Ground-state bootstrap of a loop of four Josephson junctions

Superconducting islands 1, 2 and 3 and the ground, 0, are joined by the junctions 1–2 (area 2), 1–3 (area 0.5, flux phase π/2), 2–0 and 3–0. A junction of the default area, 1, has capacitance C and Josephson energy 6, in units of e²/2C. A further capacitance 0.5C joins each of 1–2 and 2–3. H = 4nᵀc⁻¹n + V, where c is the capacitance matrix in units of C, nⱼ = −i ∂/∂φⱼ counts Cooper pairs, with no cut-off, and
  V = −6 cos φ₂ − 6 cos φ₃ + 3 sin(φ₁ − φ₃) − 12 cos(φ₁ − φ₂).
Bound the ground energy E₀ on both sides.

Bounds, including derived ones, are rounded outwards (lower ones down, upper ones up). Gaps and growth factors come from the printed numbers.

Here c = [3, −2.5, −0.5; −2.5, 4, −0.5; −0.5, −0.5, 2], so the charging energy is (62n₁² + 84n₁n₂ + 52n₁n₃ + 46n₂² + 44n₂n₃ + 46n₃²)/17. For an angle θ, write i[H, θ] = 2κm with [θ, m] = i, and V′ = i[m, V]. The stationarity of m sin tθ is the recursion 2κt⟨m cos tθ m⟩ = ⟨V′ sin tθ⟩ − ½κt³⟨cos tθ⟩. For instance, at t = 1:
  θ = φ₁ − φ₃: κ = 56/17, m = (9n₁ + 5n₂ − 5n₃)/14, V′ = (15 sin φ₂ − 15 sin φ₃ + 21 cos(φ₁ − φ₃) + 24 sin(φ₁ − φ₂))/7
    ⟨m cos θ m⟩ = (255⟨cos φ₁⟩ − 392⟨cos(φ₁ − φ₃)⟩ + 408⟨cos(φ₂ − φ₃)⟩ − 255⟨cos(φ₁ + φ₂ − φ₃)⟩ − 255⟨cos(φ₁ − 2φ₃)⟩ + 255⟨cos(φ₁ − φ₂ − φ₃)⟩ + 357⟨sin(2φ₁ − 2φ₃)⟩ − 408⟨cos(2φ₁ − φ₂ − φ₃)⟩)/1568
  θ = φ₁ − φ₂: κ = 24/17, m = (5n₁ − n₂ + n₃)/6, V′ = −sin φ₂ + sin φ₃ + 2 cos(φ₁ − φ₃) + 12 sin(φ₁ − φ₂)
    ⟨m cos θ m⟩ = (204 + 17⟨cos φ₁⟩ − 24⟨cos(φ₁ − φ₂)⟩ − 34⟨sin(φ₂ − φ₃)⟩ − 17⟨cos(φ₁ − φ₂ + φ₃)⟩ + 17⟨cos(φ₁ − φ₂ − φ₃)⟩ − 17⟨cos(φ₁ − 2φ₂)⟩ + 34⟨sin(2φ₁ − φ₂ − φ₃)⟩ − 204⟨cos(2φ₁ − 2φ₂)⟩)/96

For a real periodic F, H is the local energy ε = (H exp F)/exp F plus a positive form in the operators ∂ⱼ − ∂ⱼF. Take
  F = 0.8 cos φ₂ + 0.8 cos φ₃ − 0.4 sin(φ₁ − φ₃) + 1.9 cos(φ₁ − φ₂)
  ∂₁F = −0.4 cos(φ₁ − φ₃) − 1.9 sin(φ₁ − φ₂)
  ∂₂F = −0.8 sin φ₂ + 1.9 sin(φ₁ − φ₂)
  ∂₃F = −0.8 sin φ₃ + 0.4 cos(φ₁ − φ₃)
  ε = (−1931 − 152 cos φ₁ + 160 sin φ₁ − 1630 cos φ₂ − 1630 cos φ₃ + 715 sin(φ₁ − φ₃) − 3960 cos(φ₁ − φ₂) + 368 cos 2φ₂ + 352 cos(φ₂ + φ₃) − 352 cos(φ₂ − φ₃) + 304 sin(φ₂ − φ₃) + 368 cos 2φ₃ − 160 sin(φ₁ + φ₂ − φ₃) − 160 sin(φ₁ − 2φ₃) + 152 cos(φ₁ − φ₂ + φ₃) − 152 cos(φ₁ − φ₂ − φ₃) + 160 sin(φ₁ − φ₂ − φ₃) + 152 cos(φ₁ − 2φ₂) − 112 cos(2φ₁ − 2φ₃) − 304 sin(2φ₁ − φ₂ − φ₃) + 1083 cos(2φ₁ − 2φ₂))/425
A sum of squares proves ε ≥ −18.2, so E₀ ≥ −18.2.

At level L, an operator O combines products of up to L of V's exponentials, and of up to L − 1 with one nⱼ. Every state has ⟨O†O⟩ ≥ 0, and the ground state is stationary and has ⟨O†[H, O]⟩ ≥ 0 too. The least and greatest ⟨H⟩ that they allow bound E₀, by exactly checked semidefinite duals. The gap is from the lower bound to the best trial energy, relative to the zero-point energy, E₀ − min V ≈ 8.51.

L | operators | lower, from ⟨O†O⟩ alone | lower | upper | gap | seconds
1 | 12 | −17.61 | −17.47 | none | 0.069 | 0.1
2 | 62 | −16.921 | −16.895 | −14.74 | 0.0015 | 45

Trial states give E₀ ≤ −13.22 (a product state) and E₀ ≤ −16.882 (all |nⱼ| ≤ 9). With constraints left out at level 2:

restriction | lower | distance from the best trial energy grows by
⟨O†[H, O]⟩ ≥ 0 only at level 1, stationarity kept | −16.918 | ×2.8
no product of two exponentials | −16.950 | ×5.2
no new operator uses φ₂ | −16.931 | ×3.8

The constraints bound other means too. The last two columns are uncertified.

mean of | certified at level 2, with ⟨H⟩ ≤ the trial energy | an optimum of ⟨O†O⟩ ≥ 0 at level 1 | product state
cos(φ₁ − φ₂) | [0.8725, 0.8743] | 0.87 | 0.67
sin(φ₁ − φ₃) | [−0.5048, −0.4978] | −0.51 | −0.42
cos φ₂ | [0.7351, 0.7424] | 0.74 | 0.82
cos φ₃ | [0.7351, 0.7424] | 0.74 | 0.75

With a flux phase of 0 on junction 1–3 instead, level 2 and a trial state put E₀ in [−18.099, −18.087], lower by at least 1.19. With a flux phase of π on junction 1–3 instead, level 2 and a trial state put E₀ in [−14.547, −14.531], higher by at least 2.33. The harmonic approximation min V + ½Σω, with min V ≈ −25.394 and ω ≈ 5.16, 6.13, 6.73, gives −16.384, which is provably too high.